Bounds on the charge gap of a seven-site cluster with 17 bonds in the Hubbard model

The seven sites have one orbital each, and the 17 bonds are 1–2–3–4–5–6, 1–5, 1–6, 1–7, 2–4, 2–6, 2–7, 3–5, 3–6, 3–7, 4–6, 4–7 and 5–7. The Hamiltonian is H = −t Σ hᵢⱼ + U Σ nᵢ↑nᵢ↓, where hᵢⱼ = Σσ (c†ᵢσ cⱼσ + h.c.) hops along a bond. Here t = 1 and U = 8, so energies are in units of t.

E(N) is the lowest energy of this finite lattice model with N electrons and any spin. We bound Δ = E(8) + E(6) − 2E(7).

Bounds are rounded outwards (lower ones down, upper ones up, after a tiny safety margin that can shift even round values). Differences and percentages come from the printed numbers.

The one-electron levels are −4.881, −0.365, 0 (twice), 1, 2 and 2.246, so seven free electrons leave an open shell, with three in the two orbitals at 0.

energy | N = 6 | N = 7 | N = 8 | second difference
free electrons | −10.492 | −10.492 | −10.492 | 0.000
least interaction energy | 0 | 0 | 8 | 8
best determinant found (upper bounds) | −5.116 | −2.704 | 2.956 | 3.248
Lanczos vector (upper bounds) | −6.006 | −3.048 | 2.737 | 2.827

The Lanczos vectors have spins 0, 1/2 and 1. To prove Δ > 0, lower bounds on E(6) and E(8) must add up to more than 2×(−3.048) = −6.096. For each N we minimize ⟨H⟩ over moments for which ⟨A†B⟩ is a positive semidefinite matrix and ⟨A†(Σnᵢ − N)⟩ = 0, averaging over the 16 permutations of the sites that preserve H, and verify the dual solution in interval arithmetic. For N = 7 every multiplet has a member with total Sᶻ = ½, so that is fixed too. At odd N, operators that lead to an impossible sector are set to annihilate the state. Rung 0 draws A and B from 1, cᵢσ, nᵢ, nᵢ↑nᵢ↓, cᵢ↑cᵢ↓ and the spins Sᵢ, and each later rung adds a family, all together with adjoints, spin-rotated images and i ↔ j.

rung | added | most moments | seconds | E(6) ≥ | E(7) ≥ | E(8) ≥ | Δ ≥ | Δ ≤
0 | – | 78 | 0.2 | −10.311 | −9.940 | −2.001 | −6.216 | 16.611
1 | nᵢ↓cᵢ↑ on the 7 sites | 108 | 0.2 | −7.622 | −5.057 | 0.938 | −0.588 | 6.845
2 | Sᶻᵢcⱼ↑ + S⁻ᵢcⱼ↓ on the 17 bonds | 302 | 0.5 | −6.574 | −3.864 | 1.766 | 1.288 | 4.459
3 | Sᶻᵢcₖ↑ + S⁻ᵢcₖ↓ on the 4 pairs i, k two bonds apart | 383 | 0.7 | −6.231 | −3.353 | 2.070 | 1.935 | 3.437
4 | nᵢcⱼ↑ on the 17 bonds | 645 | 1.8 | −6.159 | −3.327 | 2.149 | 2.086 | 3.385
5 | Sᵢ×Sⱼ on the 17 bonds | 679 | 1.5 | −6.159 | −3.327 | 2.149 | 2.086 | 3.385
6 | c†ᵢσ cⱼσ′ and cᵢσ cⱼσ′ on the 17 bonds | 815 | 2.5 | −6.156 | −3.323 | 2.151 | 2.091 | 3.377
7 | three-site density matrices, ρ ⪰ 0 on the 34 connected triples | 1212 | 4.5 | −6.109 | −3.226 | 2.221 | 2.208 | 3.183

Rung 2 is the first to prove Δ > 0. By the last, seven electrons are favoured over both 6 and 8 for every chemical potential between −3.048 + 6.109 = 3.061 and 2.221 + 3.048 = 5.269. Rung 7 shows that the determinants' 3.248 is too high. The last brackets on the three energies are 0.103, 0.178 and 0.516 wide, which makes that on Δ 0.975 wide, or 34% of the trial states' |Δ|.

Rung 7 gives these bounds when it is told less about the sector.

rung 7 with | E(6) ≥ | E(7) ≥ | E(8) ≥ | Δ ≥ | Δ ≤
no condition on Sᶻ | −6.109 | −3.285 | 2.221 | 2.208 | 3.301
only ⟨Σnᵢ⟩ = N | −6.114 | −3.287 | 2.212 | 2.194 | 3.305

These are some of the last rung's uncertified moments, with the symmetry-averaged trial states' in brackets.

moment | N = 6 | N = 7 | N = 8
⟨n₁⟩ | 0.842 (0.830) | 0.996 (0.968) | 1.120 (1.109)
⟨n₂⟩ | 0.848 (0.858) | 1.003 (1.014) | 1.151 (1.126)
⟨n₃⟩ | 0.884 (0.868) | 0.995 (0.988) | 1.139 (1.193)
Σ⟨nᵢ↑nᵢ↓⟩ | 0.237 (0.238) | 0.350 (0.261) | 1.138 (1.157)

Around other electron numbers, rung 7 gives:

N | E(N) ≥ | E(N) ≤ | Δ ≥ | trial Δ | Δ ≤
3 | −8.900 | −8.899 | – | – | –
4 | −8.344 | −8.277 | 0.010 | 0.045 | 0.179
5 | −7.644 | −7.610 | 0.767 | 0.937 | 1.005
6 | −6.109 | −6.006 | 1.142 | 1.354 | 1.560
7 | −3.226 | −3.048 | 2.208 | 2.827 | 3.183
8 | 2.221 | 2.737 | 0.285 | 0.477 | 1.509
9 | 8.985 | 8.999 | 1.661 | 2.203 | 2.231
10 | 17.438 | 17.464 | 0.421 | 0.436 | 0.488
11 | 26.364 | 26.365 | – | – | –